Conserved strings in an Ising model with transverse fields on some sites on a star with four arms

Each site has a spin ½ with Pauli matrices X, Y, Z, and a string is a product of these. Find the lowest eigenvalue E₀, and the next, of
  (a) H = −Z₁Z₂ − Z₁Z₃ − Z₁Z₄ − Z₁Z₅ − 2X₂ − X₅
  (b) H = 2Z₁Z₂ + 2Z₁Z₃ + 2Z₁Z₄ + 2Z₁Z₅ − 2X₂ − X₃
  (c) H = −2Z₁Z₂ − 2Z₁Z₃ − 2Z₁Z₄ − 2Z₁Z₅ − X₃
  (d) H = −Z₁Z₂ − 4Z₁Z₃ − Z₁Z₄ − 4Z₁Z₅ − X₃

Lower bounds are rounded down.

(a) A sum Σ aP of mutually anticommuting strings squares to Σ a², so it is at least −√(Σ a²). Splitting the terms into such groups,
  −2X₂ − Z₁Z₂ ≥ −√(4 + 1) = −√5
  −X₅ − Z₁Z₅ ≥ −√(1 + 1) = −√2
  −Z₁Z₃ − Z₁Z₄ ≥ −2 (term by term)
and E₀ ≥ −2 − √2 − √5 ≥ −5.6503.

The independent strings q₁ = Z₁Z₃ and q₂ = Z₁Z₄ commute with each other and with every term, so each can be set to ±1. Since Z₁Z₃ = q₁, Z₁Z₄ = q₂,
  H = −q₁ − q₂ − Z₁Z₂ − 2X₂ − Z₁Z₅ − X₅.
Here Z₁Z₂ and X₂ anticommute, and Z₁Z₅ and X₅ anticommute, while the two groups commute. In a sector both groups and their product are traceless, so each gives a square root with either sign.

Each row is a sector. Its lowest level is the constant, if any, minus the length of each vector of coefficients.
q₁ q₂ | constant | coefficients of Z₁Z₂, X₂ | coefficients of Z₁Z₅, X₅ | lowest level
+ + | −2 | (−1, −2) | (−1, −1) | −2 − √2 − √5 ≈ −5.650
+ − | 0 | (−1, −2) | (−1, −1) | −√2 − √5 ≈ −3.650
− + | 0 | (−1, −2) | (−1, −1) | −√2 − √5 ≈ −3.650
− − | 2 | (−1, −2) | (−1, −1) | 2 − √2 − √5 ≈ −1.650

Each choice of the q's and of the roots' signs holds two states. So E₀ = −2 − √2 − √5 ≈ −5.6503, with two states. The next level is −√2 − √5, and the gap is 2. The first bound was already exact.

(b) Grouping the terms,
  −2X₂ + 2Z₁Z₂ ≥ −√(4 + 4) = −2√2
  −X₃ + 2Z₁Z₃ ≥ −√(1 + 4) = −√5
  2Z₁Z₄ + 2Z₁Z₅ ≥ −4 (term by term)
and E₀ ≥ −4 − 2√2 − √5 ≥ −9.0645.

The independent strings q₁ = Z₁Z₄ and q₂ = Z₁Z₅ commute with each other and with every term, so each can be set to ±1. Since Z₁Z₄ = q₁, Z₁Z₅ = q₂,
  H = 2q₁ + 2q₂ + 2Z₁Z₂ − 2X₂ + 2Z₁Z₃ − X₃.
Here Z₁Z₂ and X₂ anticommute, and Z₁Z₃ and X₃ anticommute, while the two groups commute. In a sector both groups and their product are traceless, so each gives a square root with either sign.

q₁ q₂ | constant | coefficients of Z₁Z₂, X₂ | coefficients of Z₁Z₃, X₃ | lowest level
+ + | 4 | (2, −2) | (2, −1) | 4 − 2√2 − √5 ≈ −1.064
+ − | 0 | (2, −2) | (2, −1) | −2√2 − √5 ≈ −5.064
− + | 0 | (2, −2) | (2, −1) | −2√2 − √5 ≈ −5.064
− − | −4 | (2, −2) | (2, −1) | −4 − 2√2 − √5 ≈ −9.064

Each choice of the q's and of the roots' signs holds two states. So E₀ = −4 − 2√2 − √5 ≈ −9.0645, with two states. The next level is −2√2 − √5, and the gap is 4. The first bound was already exact.

(c) Grouping the terms,
  −X₃ − 2Z₁Z₃ ≥ −√(1 + 4) = −√5
  −2Z₁Z₂ − 2Z₁Z₄ − 2Z₁Z₅ ≥ −6 (term by term)
and E₀ ≥ −6 − √5 ≥ −8.2361.

The independent strings q₁ = Z₁Z₂, q₂ = Z₁Z₄ and q₃ = Z₁Z₅ commute with each other and with every term, so each can be set to ±1. Since Z₁Z₂ = q₁, Z₁Z₄ = q₂, Z₁Z₅ = q₃,
  H = −2q₁ − 2q₂ − 2q₃ − 2Z₁Z₃ − X₃.
Here Z₁Z₃ and X₃ anticommute. In a sector their sum is traceless, and gives a square root with either sign.

q₁ q₂ q₃ | constant | coefficients of Z₁Z₃, X₃ | lowest level
+ + + | −6 | (−2, −1) | −6 − √5 ≈ −8.236
+ + − | −2 | (−2, −1) | −2 − √5 ≈ −4.236
+ − + | −2 | (−2, −1) | −2 − √5 ≈ −4.236
+ − − | 2 | (−2, −1) | 2 − √5 ≈ −0.236
− + + | −2 | (−2, −1) | −2 − √5 ≈ −4.236
− + − | 2 | (−2, −1) | 2 − √5 ≈ −0.236
− − + | 2 | (−2, −1) | 2 − √5 ≈ −0.236
− − − | 6 | (−2, −1) | 6 − √5 ≈ 3.764

Each choice of the q's and of the roots' signs holds two states. So E₀ = −6 − √5 ≈ −8.2361, with two states. The next level is −2 − √5, and the gap is 4. The first bound was already exact.

(d) Grouping the terms,
  −X₃ − 4Z₁Z₃ ≥ −√(1 + 16) = −√17
  −Z₁Z₂ − Z₁Z₄ − 4Z₁Z₅ ≥ −6 (term by term)
and E₀ ≥ −6 − √17 ≥ −10.1232.

As before,
  H = −q₁ − q₂ − 4q₃ − 4Z₁Z₃ − X₃.

q₁ q₂ q₃ | constant | coefficients of Z₁Z₃, X₃ | lowest level
+ + + | −6 | (−4, −1) | −6 − √17 ≈ −10.123
+ + − | 2 | (−4, −1) | 2 − √17 ≈ −2.123
+ − + | −4 | (−4, −1) | −4 − √17 ≈ −8.123
+ − − | 4 | (−4, −1) | 4 − √17 ≈ −0.123
− + + | −4 | (−4, −1) | −4 − √17 ≈ −8.123
− + − | 4 | (−4, −1) | 4 − √17 ≈ −0.123
− − + | −2 | (−4, −1) | −2 − √17 ≈ −6.123
− − − | 6 | (−4, −1) | 6 − √17 ≈ 1.877

Each choice of the q's and of the roots' signs holds two states. So E₀ = −6 − √17 ≈ −10.1231, with two states. The next level is −4 − √17, and the gap is 2. The first bound was already exact.